Bosons at fillings 1/2, 2 and 10 of the lowest Landau level, with V₀ = 1, V₂ = 2 and V₄ = 0.3

Spinless bosons on the infinite plane are confined to the lowest Landau level, with ν particles per flux quantum. A pair with relative angular momentum m costs Vₘ, with V₀ = 1, V₂ = 2 and V₄ = 0.3, and all others zero. We bound e, the least energy per particle, in this projected model.

Bounds are rounded outwards: lower ones down, and upper ones (the trial states' energies) up. Gaps and percentages come from the printed numbers.

The guiding centres Rⱼ have a structure factor s = ⟨|Σⱼ exp(ik·Rⱼ)|²⟩/N ≥ 0, averaged over angles and without the mean density's peak. Write x = k² and [f] = ∫s f exp(−x/2) dx. A particle has on average aₘ = 2ν − 2(−1)ᵐ + [Lₘ] ≥ 0 partners of relative angular momentum m, with Laguerre's Lₘ(x). The statistics make aₘ = 0 for odd m. With U = L₀ + 2L₂ + 0.3L₄ = 33/10 − (26/5)x + (19/10)x² − (1/5)x³ + (1/80)x⁴, e = ½ΣVₘaₘ = 3.3ν − 3.3 + [U]/2. Since s ≥ 0, any W ≤ U has [W] ≤ [U]. A certificate is a W whose moment the constraints bound from below. Interval arithmetic proves each inequality for all x > 0.

ν = 1/2.
W = −0.561L₁ + 1.551L₂ − 0.272L₃ + 0.115L₄ − 0.063L₅ + 0.009L₇ = 0.779 − 1.933x + 0.984x²/2 + 0.127x³/6 + 0.115x⁴/24 − 0.126x⁵/120 + 0.063x⁶/720 − 0.009x⁷/5040 ≤ U

x | 0.5 | 1 | 2 | 4 | 7.7 | 10 | 15 | 21.8
U | 1.151 | −0.188 | −0.900 | 3.300 | 28.55 | 66.30 | 311 | 1540
W | −0.062 | −0.637 | −0.901 | 2.754 | 28.52 | 64.38 | 291 | 1540

So [W] = 5.106 − 1.558ν + 1.551a₂ + 0.115a₄, and e ≥ −1.65 + 2.1635 = 0.5135.

ν = 2.
W = −0.4L₁ + 1.5L₂ − 0.3L₃ = 0.8 − 1.7x + 0.6x²/2 + 0.3x³/6 ≤ U

x | 0.5 | 1 | 1.8 | 4 | 8 | 15
U | 1.151 | −0.188 | −0.939 | 3.300 | 32.10 | 311
W | 0.031 | −0.550 | −0.996 | 2.000 | 32.00 | 212

So [W] = 4.4 − 1.6ν + 1.5a₂, and e ≥ 3.3 + 0.6 = 3.9.

ν = 10. Use the same certificate.

So [W] = 4.4 − 1.6ν + 1.5a₂, and e ≥ 29.7 − 5.8 = 23.9.

From above, a condensate with one vortex in each cell of area 2π has e = νΣU(G²) exp(−G²/2), over all reciprocal vectors. The triangular lattice's first shells, of six each, have G² = 4π/√3 times 1, 3 and 4, where U = 23.84, 1533 and 5431. The table sums all shells, unrounded, and its rectangular lattice is the best of 93 shapes tried. Laughlin's 1/p state has aₘ = 0 for m < p, so its energy is at most the largest that the constraints then allow.

State | ν = 1/2 | ν = 2 | ν = 10
triangular vortex lattice | 3.65 | 14.59 | 73.0
square vortex lattice | 3.59 | 14.35 | 71.8
rectangular vortex lattice, sides 1 : √10 | 2.11 | 8.43 | 42.2
Laughlin fluid | 5.46 (1/2) | – | –
domains of Laughlin's 1/2 and a vortex lattice | – | 9.34 (lattice at ν = 9/4) | –

Optimized lower bounds follow, first from the pair constraints up to a given m, and last with one group of them left out.

Constraints | ν = 1/2 | ν = 2 | ν = 10 | Time
m ≤ 4 | 0.37 | 4.06 | 24.5 | 0.03 s
m ≤ 5 | 0.37 | 4.06 | 24.5 | 0.03 s
m ≤ 7 | 0.51 | 4.52 | 26.2 | 0.04 s
m ≤ 11 | 0.52 | 4.55 | 26.3 | 0.06 s
m ≤ 15 | 0.52 | 4.56 | 26.4 | 0.07 s
m ≤ 19 | 0.53 | 4.57 | 26.4 | 0.08 s
m ≤ 19 without the statistics' zeros | 0 | 2.32 | 20.9 | –
m ≤ 19 without aₘ ≥ 0 | −3.16 | 0.28 | 18.6 | –

With gaps relative to the best trial energy:
At ν = 1/2, 0.53 ≤ e ≤ 2.11 (75%).
At ν = 2, 4.57 ≤ e ≤ 8.43 (46%).
At ν = 10, 26.4 ≤ e ≤ 42.2 (37%).

The first amplitudes at the relaxations' optima are uncertified, and 0 means under 0.0005.

m | 0 | 2 | 4 | 6
ν = 1/2: aₘ with pair constraints | 1.07 | 0 | 0 | 8.92
in the best trial state | 1.78 | 0.95 | 1.78 | 4.31
ν = 2: aₘ with pair constraints | 8.62 | 0 | 1.75 | 19.76
in the best trial state | 7.11 | 3.80 | 7.13 | 17.25
ν = 10: aₘ with pair constraints | 45.89 | 0 | 23.16 | 83.90
in the best trial state | 35.57 | 19.01 | 35.63 | 86.27